How many bosons? The ground state of the Bose–Hubbard model on the complete graph of five sites

The bonds ⟨ij⟩ are 1–2, 1–3, 1–4, 1–5, 2–3, 2–4, 2–5, 3–4, 3–5, 4–5. Any number N of bosons have H = −Σ t(bᵢ†bⱼ + bⱼ†bᵢ) + Σ U nᵢ(nᵢ − 1)/2 − μN. Enclose the lowest eigenvalue E₀ for
  (a) t = 1; U = 6; μ = −3
  (b) t = 1; U = 12; μ = −2

Bounds are rounded outwards (lower ones down, upper ones up). Percentages come from the rounded numbers as printed.

(a) For positive ψ and no positive off-diagonal element, the least ratio Hψ/ψ is a lower bound (Barta). For one boson, the hopping maps (1, 1, 1, 1, 1) to (−4, −4, −4, −4, −4), so it gives each boson at least −4. The energy is thus at least −N plus 6 times the number of pairs that share a site when the bosons are spread evenly. For N = 0, 1, 2, … that is 0, −1, −2, −3, −4, −5, 0, 5, 10, and this convex bound rises from there. Within each sector below, H is written without −μN, and E(N) is its lowest level.

Take N = 5. Use the symmetric wavefunction ψ of the N positions, labelled by the sites' occupations. A hop from a site with n bosons then carries a factor n. No off-diagonal element is positive, so by Perron–Frobenius some ground state is nonnegative and has every symmetry. Up to the site permutations (1 2 3 4 5) and (1 2), the amplitudes (with their weights) are ψ₁ on 50000 (5), ψ₂ on 41000 (100), ψ₃ on 32000 (200), ψ₄ on 31100 (600), ψ₅ on 22100 (900), ψ₆ on 21110 (1200), ψ₇ on 11111 (120). The weight w counts the configurations that share an amplitude, times N!/Π nᵢ!. H is symmetric for the squared norm Σ wψ², and ⟨H⟩ = Σ wψ(Hψ)/Σ wψ². On the amplitudes, H acts as
  (Hψ)₁ = 60ψ₁ − 20ψ₂
  (Hψ)₂ = −ψ₁ + 33ψ₂ − 4ψ₃ − 12ψ₄
  (Hψ)₃ = −2ψ₂ + 21ψ₃ − 6ψ₄ − 9ψ₅
  (Hψ)₄ = −2ψ₂ − 2ψ₃ + 14ψ₄ − 6ψ₅ − 6ψ₆
  (Hψ)₅ = −2ψ₃ − 4ψ₄ + 6ψ₅ − 8ψ₆
  (Hψ)₆ = −3ψ₄ − 6ψ₅ − 3ψ₆ − 2ψ₇
  (Hψ)₇ = −20ψ₆
ψ = (1, 3, 6, 9, 13, 22, 39) gives Hψ = (0, −34, −51, −102, −146, −249, −440), with ratios of about 0, −11.33, −8.5, −11.33, −11.23, −11.32, −11.28. The least gives E(5) ≥ −34/3 ≥ −11.3334, and ⟨H⟩ = (−10200 − 61200 − 550800 − 1708200 − 6573600 − 2059200)/(5 + 900 + 7200 + 48600 + 152100 + 580800 + 182520) ≤ −11.2775. With μ that is [3.6666, 3.7225].

Take N = 4. The amplitudes (with their weights) are ψ₁ on 40000 (5), ψ₂ on 31000 (80), ψ₃ on 22000 (60), ψ₄ on 21100 (360), ψ₅ on 11110 (120). Now
  (Hψ)₁ = 36ψ₁ − 16ψ₂
  (Hψ)₂ = −ψ₁ + 15ψ₂ − 3ψ₃ − 9ψ₄
  (Hψ)₃ = −4ψ₂ + 12ψ₃ − 12ψ₄
  (Hψ)₄ = −2ψ₂ − 2ψ₃ − 2ψ₄ − 4ψ₅
  (Hψ)₅ = −12ψ₄ − 4ψ₅
ψ = (3, 6, 9, 14, 24) gives Hψ = (12, −66, −84, −154, −264), with ratios of about 4, −11, −9.33, −11, −11. The least gives E(4) ≥ −11, and ⟨H⟩ = (180 − 31680 − 45360 − 776160 − 760320)/(45 + 2880 + 4860 + 70560 + 69120) ≤ −10.9404. With μ that is [1, 1.0596].

Take N = 3. The amplitudes (with their weights) are ψ₁ on 30000 (5), ψ₂ on 21000 (60), ψ₃ on 11100 (60). Now
  (Hψ)₁ = 18ψ₁ − 12ψ₂
  (Hψ)₂ = −ψ₁ + ψ₂ − 6ψ₃
  (Hψ)₃ = −6ψ₂ − 6ψ₃
ψ = (7, 16, 27) gives Hψ = (−66, −153, −258), with ratios of about −9.43, −9.56, −9.56. The least gives E(3) ≥ −153/16 = −9.5625, and ⟨H⟩ = (−2310 − 146880 − 417960)/(245 + 15360 + 43740) ≤ −9.5568. With μ that is [−0.5625, −0.5568].

Take N = 2. The amplitudes (with their weights) are ψ₁ on 20000 (5), ψ₂ on 11000 (20). Now
  (Hψ)₁ = 6ψ₁ − 8ψ₂
  (Hψ)₂ = −2ψ₁ − 6ψ₂
ψ = (20, 33) gives Hψ = (−144, −238), with ratios of about −7.2, −7.21. The least gives E(2) ≥ −238/33 ≥ −7.2122, and ⟨H⟩ = (−14400 − 157080)/(2000 + 21780) = −8574/1189 ≤ −7.2111. With μ that is [−1.2122, −1.2111].

Every untreated N is above −1.2111 by the first list. Comparing the intervals, the ground state has N = 2.

Hence −1.2122 ≤ E₀ ≤ −1.2111, a gap of 0.091% of the trial energy's depth below the vacuum (at 0). Numerically (uncertified) E₀ ≈ −1.211103, so the lower bound has over 99% of the slack.

(b) For one boson, the hopping maps (1, 1, 1, 1, 1) to (−4, −4, −4, −4, −4), so it gives each boson at least −4. The energy is thus at least −2N plus 12 times the number of pairs that share a site when the bosons are spread evenly. For N = 0, 1, 2, … that is 0, −2, −4, −6, −8, −10, 0, 10, 20, and this convex bound rises from there.

Take N = 5. Up to the site permutations (1 2 3 4 5) and (1 2), the amplitudes (with their weights) are ψ₁ on 50000 (5), ψ₂ on 41000 (100), ψ₃ on 32000 (200), ψ₄ on 31100 (600), ψ₅ on 22100 (900), ψ₆ on 21110 (1200), ψ₇ on 11111 (120). Now
  (Hψ)₁ = 120ψ₁ − 20ψ₂
  (Hψ)₂ = −ψ₁ + 69ψ₂ − 4ψ₃ − 12ψ₄
  (Hψ)₃ = −2ψ₂ + 45ψ₃ − 6ψ₄ − 9ψ₅
  (Hψ)₄ = −2ψ₂ − 2ψ₃ + 32ψ₄ − 6ψ₅ − 6ψ₆
  (Hψ)₅ = −2ψ₃ − 4ψ₄ + 18ψ₅ − 8ψ₆
  (Hψ)₆ = −3ψ₄ − 6ψ₅ + 3ψ₆ − 2ψ₇
  (Hψ)₇ = −20ψ₆
ψ = (1, 1, 2, 3, 5, 12, 37) gives Hψ = (100, 24, 25, −12, −22, −77, −240), with ratios of about 100, 24, 12.5, −4, −4.4, −6.42, −6.49. The least gives E(5) ≥ −240/37 ≥ −6.4865, and ⟨H⟩ = (500 + 2400 + 10000 − 21600 − 99000 − 1108800 − 1065600)/(5 + 100 + 800 + 5400 + 22500 + 172800 + 164280) ≤ −6.2372. With μ that is [3.5135, 3.7628].

Take N = 4. The amplitudes (with their weights) are ψ₁ on 40000 (5), ψ₂ on 31000 (80), ψ₃ on 22000 (60), ψ₄ on 21100 (360), ψ₅ on 11110 (120). Now
  (Hψ)₁ = 72ψ₁ − 16ψ₂
  (Hψ)₂ = −ψ₁ + 33ψ₂ − 3ψ₃ − 9ψ₄
  (Hψ)₃ = −4ψ₂ + 24ψ₃ − 12ψ₄
  (Hψ)₄ = −2ψ₂ − 2ψ₃ + 4ψ₄ − 4ψ₅
  (Hψ)₅ = −12ψ₄ − 4ψ₅
ψ = (1, 3, 5, 12, 33) gives Hψ = (24, −25, −36, −100, −276), with ratios of about 24, −8.33, −7.2, −8.33, −8.36. The least gives E(4) ≥ −92/11 ≥ −8.3637, and ⟨H⟩ = (120 − 6000 − 10800 − 432000 − 1092960)/(5 + 720 + 1500 + 51840 + 130680) ≤ −8.3446. With μ that is [−0.3637, −0.3446].

Take N = 3. The amplitudes (with their weights) are ψ₁ on 30000 (5), ψ₂ on 21000 (60), ψ₃ on 11100 (60). Now
  (Hψ)₁ = 36ψ₁ − 12ψ₂
  (Hψ)₂ = −ψ₁ + 7ψ₂ − 6ψ₃
  (Hψ)₃ = −6ψ₂ − 6ψ₃
ψ = (2, 6, 15) gives Hψ = (0, −50, −126), with ratios of about 0, −8.33, −8.4. The least gives E(3) ≥ −42/5 = −8.4, and ⟨H⟩ = (−18000 − 113400)/(20 + 2160 + 13500) = −3285/392 ≤ −8.3801. With μ that is [−2.4, −2.3801].

Take N = 2. The amplitudes (with their weights) are ψ₁ on 20000 (5), ψ₂ on 11000 (20). Now
  (Hψ)₁ = 12ψ₁ − 8ψ₂
  (Hψ)₂ = −2ψ₁ − 6ψ₂
ψ = (17, 40) gives Hψ = (−116, −274), with ratios of about −6.82, −6.85. The least gives E(2) ≥ −6.85, and ⟨H⟩ = (−9860 − 219200)/(1445 + 32000) ≤ −6.8488. With μ that is [−2.85, −2.8488].

Every untreated N is above −2.8488 by the first list. Comparing the intervals, the ground state has N = 2.

Hence −2.85 ≤ E₀ ≤ −2.8488, a gap of 0.042% of the trial energy's depth below the vacuum (at 0). Numerically E₀ ≈ −2.84886, so the lower bound has 95% of the slack.